Order of two Bloch levels at X in a face-centred cubic lattice with space group F432

A particle in the infinite continuum has H = −∇² + V, with

V = −4 C₁ − C₂ + 0.8 C₃
C₁ = cos x cos y cos z
C₂ = cos 3x cos y cos z + cyclic
C₃ = sin 5x sin 3y sin z − sin 5x sin y sin 3z + cyclic

Lengths are in units of a/2π and energies of (2πħ/a)²/2m, for a cube of side a. Reciprocal vectors G = (h, j, l) have integer entries that are all even or all odd, and |G|² = h² + j² + l².

At Bloch vector k = (1, 0, 0), sector A is even under (x, y, z) → (−x, −y, z) and (−x, z, y). Sector B is even under (x, −z, y), and odd under (−x, −y, z). Bound their lowest levels, E_A and E_B, and Δ = E_B − E_A. “+ cyclic” adds the two images, under x → y → z → x, of all the terms before it in its sum.

Bounds are rounded outwards (lower ones down, upper ones up), and each term in a sum's upper bound is rounded up. Percentages and bounds on Δ come from the printed numbers.

Term by term V ≥ −(4×1 + 1×3 + 0.8×6) = −11.8, and subdividing the cell proves V ≥ v = −7.01.

Sector A has symmetrized waves of kinetic energy 1, 2, 5, …, of which eleven are needed.

function | kinetic energy t | mean square
f₁ = cos x | 1 | 1/2
f₂ = cos y cos z | 2 | 1/4
f₃ = cos 2x cos y cos z | 6 | 1/8
f₄ = cos 3y cos z + cos y cos 3z | 10 | 1/2
f₅ = cos 2x cos 3y cos z + cos 2x cos y cos 3z | 14 | 1/4
f₆ = cos 4x cos y cos z | 18 | 1/8
f₇ = sin 4x sin 3y sin z − sin 4x sin y sin 3z | 26 | 1/4
f₈ = sin 2x sin 5y sin z − sin 2x sin y sin 5z | 30 | 1/4
f₉ = sin 2x sin 5y sin 3z − sin 2x sin 3y sin 5z | 38 | 1/4
f₁₀ = sin 4x sin 5y sin z − sin 4x sin y sin 5z | 42 | 1/4
f₁₁ = sin 6x sin 3y sin z − sin 6x sin y sin 3z | 46 | 1/4

C₁f₁ = (1/2) f₂ + (1/2) f₃
C₂f₁ = (1/2) f₃ + (1/2) f₄ + (1/2) f₅ + (1/2) f₆
C₃f₁ = (1/2) f₇ − (1/2) f₈ + (1/2) f₉ − (1/2) f₁₀ + (1/2) f₁₁
Vf₁ = −2 f₂ − 2.5 f₃ − 0.5 f₄ − 0.5 f₅ − 0.5 f₆ + 0.4 f₇ − 0.4 f₈ + 0.4 f₉ − 0.4 f₁₀ + 0.4 f₁₁

So f₁ has energy θ = 1, and squared couplings (after normalization) w₂ = 2²/2 = 2, w₃ = 2.5²/4 = 1.5625, w₄ = 0.5² = 0.25, w₅ = 0.5²/2 = 0.125, w₆ = 0.5²/4 = 0.0625, w₇ = 0.4²/2 = 0.08, w₈ = 0.4²/2 = 0.08, w₉ = 0.4²/2 = 0.08, w₁₀ = 0.4²/2 = 0.08 and w₁₁ = 0.4²/2 = 0.08. W = V − v is nonnegative with mean 7.01 in f₁, so Cauchy–Schwarz gives W ≥ |Wf₁⟩⟨Wf₁|/⟨f₁, Wf₁⟩ (Aronszajn). This rank-one term lifts the lowest level of −∇² + v from −6.01 to at least E, for any E between that and the next level, −5.01, at which Σ w/(t + v − E) ≤ 7.01²/(E + 6.01) − 7.01. At E = −5.06 the left side is 2/0.05 + 1.5625/4.05 + 0.25/8.05 + 0.125/12.05 + 0.0625/16.05 + 0.08/24.05 + 0.08/28.05 + 0.08/36.05 + 0.08/40.05 + 0.08/44.05 ≤ 40.000 + 0.386 + 0.032 + 0.011 + 0.004 + 0.004 + 0.003 + 0.003 + 0.002 + 0.002 = 40.447 and the right is at least 44.716, so E_A ≥ −5.06. V averages 0 in f₂, so f₁ + u f₂ has energy (1 − 2 u + u²)/(1 + 0.5 u²), and u = 1 gives E_A ≤ 0.00.

Sector B starts at t = 1, 5, 6, …, of which ten are needed.

function | t | mean square
g₁ = sin x | 1 | 1/2
g₂ = sin 2x cos y cos z | 6 | 1/8
g₃ = sin 2x cos 3y cos z + sin 2x cos y cos 3z | 14 | 1/4
g₄ = sin 4x cos y cos z | 18 | 1/8
g₅ = cos 4x sin 3y sin z − cos 4x sin y sin 3z | 26 | 1/4
g₆ = cos 2x sin 5y sin z − cos 2x sin y sin 5z | 30 | 1/4
g₇ = sin 5y sin 3z − sin 3y sin 5z | 34 | 1/2
g₈ = cos 2x sin 5y sin 3z − cos 2x sin 3y sin 5z | 38 | 1/4
g₉ = cos 4x sin 5y sin z − cos 4x sin y sin 5z | 42 | 1/4
g₁₀ = cos 6x sin 3y sin z − cos 6x sin y sin 3z | 46 | 1/4

C₁g₁ = (1/2) g₂
C₂g₁ = −(1/2) g₂ + (1/2) g₃ + (1/2) g₄
C₃g₁ = (1/2) g₅ − (1/2) g₆ + (1/2) g₇ − (1/2) g₈ + (1/2) g₉ − (1/2) g₁₀
Vg₁ = −1.5 g₂ − 0.5 g₃ − 0.5 g₄ + 0.4 g₅ − 0.4 g₆ + 0.4 g₇ − 0.4 g₈ + 0.4 g₉ − 0.4 g₁₀

Here θ = 1, and w₂ = 1.5²/4 = 0.5625, w₃ = 0.5²/2 = 0.125, w₄ = 0.5²/4 = 0.0625, w₅ = 0.4²/2 = 0.08, w₆ = 0.4²/2 = 0.08, w₇ = 0.4² = 0.16, w₈ = 0.4²/2 = 0.08, w₉ = 0.4²/2 = 0.08 and w₁₀ = 0.4²/2 = 0.08. Now W has mean 7.01, and E = −2.02 lies between −6.01 and −2.01. The sum is 0.5625/1.01 + 0.125/9.01 + 0.0625/13.01 + 0.08/21.01 + 0.08/25.01 + 0.16/29.01 + 0.08/33.01 + 0.08/37.01 + 0.08/41.01 ≤ 0.557 + 0.014 + 0.005 + 0.004 + 0.004 + 0.006 + 0.003 + 0.003 + 0.002 = 0.598, against 7.01²/3.99 − 7.01 ≥ 5.305, so E_B ≥ −2.02. V averages 0 in g₂, so g₁ + u g₂ has energy (1 − 0.75 u + 1.5 u²)/(1 + 0.25 u²), and u = 0.29 gives E_B ≤ 0.89.

So far −2.02 ≤ Δ ≤ 5.95, which leaves the order open. Now let P project on a sector's n functions of least kinetic energy, listed above or not. Ritz's upper bound ignores the rest. Schur's lower bound keeps the couplings to them, but lowers V to −7.01 among them. Aronszajn's lowers W = V + 7.01 ≥ 0 to WP(PWP)⁻¹PW, and also bounds the second level, which Temple's inequality needs.

sector | n | Ritz (upper) | Schur | Aronszajn | Temple | (upper − best lower)/splitting | time
A | 1 | 1.00 | −5.35 | −5.06 | no bound | 389% | 3 ms
A | 3 | −0.22 | −2.23 | −1.78 | −6.56 | 100% | 3 ms
A | 7 | −0.62 | −0.77 | −0.76 | −1.07 | 9.0% | 3 ms
A | 16 | −0.708 | −0.720 | −0.720 | −0.794 | 0.77% | 5 ms
A | 39 | −0.7159 | −0.7176 | −0.7176 | −0.7369 | 0.11% | 11 ms
A | 86 | −0.7172979 | −0.7173022 | −0.7173022 | −0.7174083 | 0.00028% | 30 ms
B | 1 | 1.00 | −2.02 | −2.02 | no bound | 194% | 2 ms
B | 3 | 0.885 | 0.783 | 0.796 | 0.032 | 5.7% | 2 ms
B | 7 | 0.878 | 0.817 | 0.820 | 0.623 | 3.7% | 3 ms
B | 17 | 0.857 | 0.835 | 0.835 | 0.694 | 1.4% | 5 ms
B | 39 | 0.8420 | 0.8399 | 0.8399 | 0.8194 | 0.13% | 11 ms
B | 88 | 0.8402664 | 0.8402620 | 0.8402620 | 0.8401509 | 0.00028% | 34 ms

Hence 1.5575599 ≤ Δ ≤ 1.5575686, and A is lower. Among all the levels at this k (uncertified), E_A is band 1 and E_B is band 2.

First-order perturbation theory gives Δ = 0, missing the splitting. Second order gives 1 − 2/1 − 1.5625/5 − 0.25/9 − 0.125/13 − 0.0625/17 − 0.08/25 − 0.08/29 − 0.08/37 − 0.08/41 − 0.08/45 ≈ −1.365 for A, which is provably too low, by about 42% of |Δ|. For B it gives 1 − 0.5625/5 − 0.125/13 − 0.0625/17 − 0.08/25 − 0.08/29 − 0.16/33 − 0.08/37 − 0.08/41 − 0.08/45 ≈ 0.858, which is provably too high, by about 1.1% of |Δ|.

Against E_A ≈ −0.7173, at n = 7 the Ritz value, −0.6290, is 0.0883 too high and the Schur bound, −0.7657, is 0.0484 too low. The omitted part of the state has mean kinetic energy 15 and mean potential −2.6 (uncertified), where the bound assumes −7.01. Giving every omitted function the least of their kinetic energies, 13, makes the Schur bound −0.8179, which multiplies its error by 2.1. Using the floor −11.8 instead makes the Schur bound −0.9769, which multiplies its error by 5.4.